A four-state model of the dipole moment μ_z of acrolein, bounded by hand

Acrolein, C₃H₄O, is the planar all-trans zigzag CH₂–CH–CH–O, numbered 1 to 4 in that order. Its chain bonds lie in the yz plane at ±30° to +y, with the even atoms towards +z, and all its angles are 120°. It has C1–C2 = 1.34, C2–C3 = 1.48, C3–O4 = 1.22 and C–H = 1.09 Å. Take the Coulomb Hamiltonian Ĥ of 4 π electrons (26 more are frozen) in 4 orbitals: π₁² π₂² of Hartree–Fock (RHF) in cc-pVDZ, and the 2 virtual π combinations closest to the STO-3G space. A is the dipole moment μ_z, Σqz over all charges q, about the centre of nuclear charge (in D).

Keep only the RHF determinant Φ and the normalized parts π₂² → π₃² of ĤΦ, π₂ → π₃ of AΦ and π₁² → π₃² of ĤΦ. In that order, rounding defines a finite model. With rows separated by semicolons, the energy above Φ's, in 0.01 Eh, is
H = [0, 8, 0, 9; 8, 70, −3, 8; 0, −3, 39, 7; 9, 8, 7, 97],
and A = −1.252 + 0.1B, with
B = [0, 0, 16, 0; 0, 17, 16, 0; 16, 16, 8, 0; 0, 0, 0, 14].
Enclose ⟨B⟩ in the lowest eigenvector ψ of H, whose eigenvalue is E₀. Bounds are rounded outwards.

The bounds on s² and 2sΔ, and the second proof's energy U, are rounded up before they are used. Widths and the percentage come from the printed numbers.

Without its first row and column, H has Gershgorin discs that start at 70 − 3 − 8 = 59, 39 − 3 − 7 = 29 and 97 − 8 − 7 = 82. By interlacing, its second eigenvalue is at least β = 29. The discs of B give −24 ≤ B ≤ 40. A trial vector with mean energy U and variance σ² is within an angle of ψ whose sine s obeys s² ≤ σ²/(σ² + (β − U)²). If B has mean b and variance Δ² in it, splitting ψ along and across it gives b − 2sΔ − s²(b + 24) ≤ ⟨B⟩ ≤ b + 2sΔ + s²(40 − b).

Φ itself has U = b = 0, σ² = 8² + 9² = 145 and Δ² = 16² = 256. So s² ≤ 145/(145 + 29²) ≈ 0.148, 2sΔ ≤ 12.4, and ⟨B⟩ lies in [−16, 19].

First-order perturbation theory gives (1, −8/70, 0/39, −9/97), and 20 times that rounds to v = (20, −2, 0, −2). Then v·v = 408, Hv = (−34, 4, −8, −30) and Bv = (0, −34, 288, −28), so U = −628/408 ≈ −1.53922, σ² = 2136/408 − U² ≈ 2.8661, b = 124/408 ≈ 0.304 and Δ² = 84884/408 − b² ≈ 208.0. So s² ≤ 2.8661/(2.8661 + 30.539²) ≈ 0.00307, 2sΔ ≤ 1.60, and ⟨B⟩ lies in [−1.4, 2.1].

Correcting each entry but the first by its residual over H_ii − U gives (20, −2 − 0.9/71.5, 8/40.5, −2 + 33.1/98.5), and 5 times that rounds to v = (100, −10, 1, −8). Then v·v = 10165, Hv = (−152, 33, 13, 51) and Bv = (16, −154, 1448, −112), so U = −15925/10165 ≈ −1.566650, σ² = 26963/10165 − U² ≈ 0.19814, b = 5484/10165 ≈ 0.539 and Δ² = 2133220/10165 − b² ≈ 209.6. So s² ≤ 0.19814/(0.19814 + 30.567²) ≈ 0.000213, 2sΔ ≤ 0.423, and ⟨B⟩ lies in [0.11, 0.98].

A second proof needs no gap. If H + λB − L is positive, its mean in ψ gives λ⟨B⟩ ≥ L − E₀ ≥ L − U, with U = −1.5666 from the last v. Each L is just under the lowest eigenvalue of H + λB, found numerically, at the best of 12 round λ of each sign. For λ = 0.02 and L = −1.5616 that matrix is [1.5616, 8, 0.32, 9; 8, 71.9016, −2.68, 8; 0.32, −2.68, 40.7216, 7; 9, 8, 7, 98.8416]. Eliminating from the last row up, exactly but shown rounded, leaves [0.74211, 7.27156, −0.31738; 7.27156, 71.2541, −3.24656; −0.31738, −3.24656, 40.22586], then [0.7396, 7.24595; 7.24595, 70.99207], and finally 0.7396 − 7.24595²/70.99207 ≈ 3×10⁻⁵. All pivots are positive, so ⟨B⟩ ≥ (−1.5616 + 1.5666)/0.02 = 0.25.

For λ = −0.02 and L = −1.5802 that matrix is [1.5802, 8, −0.32, 9; 8, 71.2402, −3.32, 8; −0.32, −3.32, 40.4202, 7; 9, 8, 7, 98.3002]. Eliminating from the last row up, exactly but shown rounded, leaves [0.75619, 7.26755, −0.96089; 7.26755, 70.58913, −3.88968; −0.96089, −3.88968, 39.92173], then [0.73307, 7.17393; 7.17393, 70.21015], and finally 0.73307 − 7.17393²/70.21015 ≈ 5×10⁻⁵. All pivots are positive, so ⟨B⟩ ≤ (−1.5802 + 1.5666)/(−0.02) = 0.68.

The second proof's interval is 2.0 times narrower than the first proof's best. Together they put ⟨B⟩ in [0.25, 0.68], and this model's ⟨A⟩ in [−1.227, −1.184] D. Diagonalization (uncertified) gives E₀ = −1.5688, a second eigenvalue of 37.7 against β = 29, and ⟨B⟩ = 0.464, of whose size the width is 93%. With all ¹A′ states of these orbitals, ⟨A⟩ would be −1.00; the bounds cover neither the truncation nor the rounding.